Local-energy lower bounds in the S sector of charges −3, −1, +3 with masses 1, 1, 12

Particles 1, 2 and 3 have charges −3, −1, +3 and masses 1, 1, 12, and move in continuous space. With ħ = 1,
H = p₁²/2 + p₂²/2 + p₃²/24 − 9/r₁ − 3/r₂ + 3/r₁₂,
where r₁ and r₂ are measured from particle 3 and p₃ = −p₁ − p₂.
The S sector has L = 0 and even parity. Its continuum starts at E∞ = −37.38461538…, the 1s energy of the pair (1, 3), whose reduced mass is about 0.9231. Bound the bottom E₁ of its spectrum from below without knowing any higher level, with gaps relative to |E∞|.

Bounds are rounded outwards (lower ones down, upper ones up). Gaps come from the printed numbers, as does the final percentage, which is rounded up.

Barta's inequality. Take φ = exp(−S), which needn't be normalizable. Writing ψ = φf gives ⟨H⟩ = ∫ |φ|² Σᵢ|∇ᵢf|²/(2mᵢ) + ⟨Hφ/φ⟩, so E₁ is at least the infimum of the local energy Hφ/φ = V + Σᵢ(ΔᵢS − |∇ᵢS|²)/(2mᵢ). The poles of the potential V cancel if S's slope in each distance is exactly that pair's reduced mass times its attraction, here (12/13) × 9, (12/13) × 3 and −0.5 × 3. That gives S₀ = (108/13)r₁ + (36/13)r₂ − 1.5r₁₂ and, with θᵢ the angle at particle i,
Hφ/φ = −2277/52 + (162/13) cos θ₁ + (54/13) cos θ₂ − (324/169) cos θ₃.
This is least on a straight line, since a stationary triangle would need all three cosines' coefficients to share a strict sign. With particle 1, 2 or 3 in the middle it is −36513/676, −25281/676 or −17073/676, so E₁ ≥ −36513/676. Dropping the repulsion and p₃² gives −45, which is better. From above, 140 Hylleraas terms reach only −37.384402, so the bound is E₁ ≤ E∞ ≤ −37.384615.

Cubic corrections. Take S = S₀ + P/(ℓ² + r₁² + r₂²) with ℓ = 0.3, where the cubic P leaves those slopes unchanged wherever two particles meet. Hφ/φ is concave in P, so the best P solves a convex problem. Its terms were dropped one at a time, always the one least missed on a sample of triangles. The table admits them in the reverse order, and gives the best bound so far:
term added | E₁ ≥ | gap/|E∞|
r₂(r₁² − r₁₂²) | −36513/676 | 0.44
r₁₂² | −48.2 | 0.29
r₁³ | −42.17 | 0.13
[r₁r₂(r₁ + r₂ − r₁₂) + r₁₂(r₁² + r₂²)/2] | −41.94 | 0.12
r₁(r₂² − r₁₂²) | −41.57 | 0.11
r₁₂³ | −41.36 | 0.11
r₂³ | −39.75 | 0.063
r₁² | −39.05 | 0.045
r₂² | −38.6 | 0.033
r₁₂(r₁² − r₂²) | −38.51 | 0.030
With all the terms, ℓ = 0.1 gives −38.9, ℓ = 0.7 gives −39.78 and ℓ = 2 gives −43.68.

Certificates. Clearing denominators turns Hφ/φ − E into a polynomial of degree 11, and its Bernstein coefficients are checked to be nonnegative on boxes of size and shape that cover all triangles, however large. With P's coefficients rounded, which can cost a little,
P = 0.089r₁₂² − 1.1r₂(r₁² − r₁₂²) proves E₁ ≥ −48.3;
P = 0.21r₁₂² − 0.96r₁³ − 0.68r₂(r₁² − r₁₂²) proves E₁ ≥ −42.25;
P = 0.499r₁² + 0.409r₂² + 0.0876r₁₂² − 2r₁³ − 1.26r₂³ − 0.69r₁₂³ − 0.886r₁(r₂² − r₁₂²) − 1.54r₂(r₁² − r₁₂²) + 1.2[r₁r₂(r₁ + r₂ − r₁₂) + r₁₂(r₁² + r₂²)/2] proves E₁ ≥ −38.62. On a few triangles, the local energy of S₀ compares as follows with that for the last P, whose three parts use the unrounded slopes:
r₁, r₂, r₁₂ | Hφ/φ for S₀ | S's three slopes | V | terms linear in S | quadratic term | Hφ/φ
0.1, 0.2, 0.1 | −54.0 | 8.41, 2.82, −0.913 | −75.0 | 89.1 | −50.6 | −36.5
0.1, 0.5, 0.6 | −25.3 | 8.31, 2.07, −0.111 | −91.0 | 91.5 | −37.1 | −36.6
0.2, 0.1, 0.1 | −37.4 | 7.89, 3.00, −1.01 | −45.0 | 53.8 | −36.6 | −27.8
0.2, 0.3, 0.4 | −31.1 | 7.81, 2.76, −0.335 | −47.5 | 45.1 | −34.2 | −36.6
0.2, 1, 1 | −38.7 | 8.14, 1.36, 0.202 | −45.0 | 44.6 | −37.5 | −37.9
0.3, 0.4, 0.5 | −33.0 | 7.27, 2.44, −0.153 | −31.5 | 27.5 | −30.9 | −34.9
0.4, 0.5, 0.1 | −54.0 | 7.34, 2.24, −1.04 | 1.50 | 5.06 | −39.73 | −33.17
0.5, 0.2, 0.4 | −34.8 | 6.40, 3.06, −0.464 | −25.5000 | 26.7392 | −26.2746 | −25.0354

What holds the cubic bound down at ℓ = 0.3. The dual optimum (uncertified) is a distribution over the triangles where Hφ/φ is least. Each row merges nearby triangles and shows the heaviest:
weight | r₁, r₂, r₁₂
43% | infinitely large, as 0.06 : 0.99 : 1.00
41% | 0.158, 0.535, 0.614
8% | 0.159, 0.159, ≈ 0 (flat)
4% | ≈ 0, 0.412, 0.412 (flat)
3% | infinitely large, as 1.00 : 1.00 : ≈ 0 (flat)
1% | 0.304, ≈ 0, 0.304 (flat)
< 1% | all others

Higher degrees. Take S = S₀ + P/(ℓ² + r₁² + r₂²)ⁿ, with P of degree 2n + 1 and ℓ from a coarse scan:
n | coefficients | ℓ | E₁ ≥ | gap/|E∞| | seconds
1 | 10 | 0.3 | −38.51 | 0.030 | 2
2 | 40 | 0.5 | −37.39043 | 1.6e-4 | 20
3 | 98 | 0.3 | −37.38499 | 1.0e-5 | 60
At n = 3 the search stopped at its tolerance, 1e-5 of the energy.
So −37.38499 ≤ E₁ ≤ −37.384615. That doesn't decide whether particle 2 binds, but any binding is under 0.0011% of |E∞|.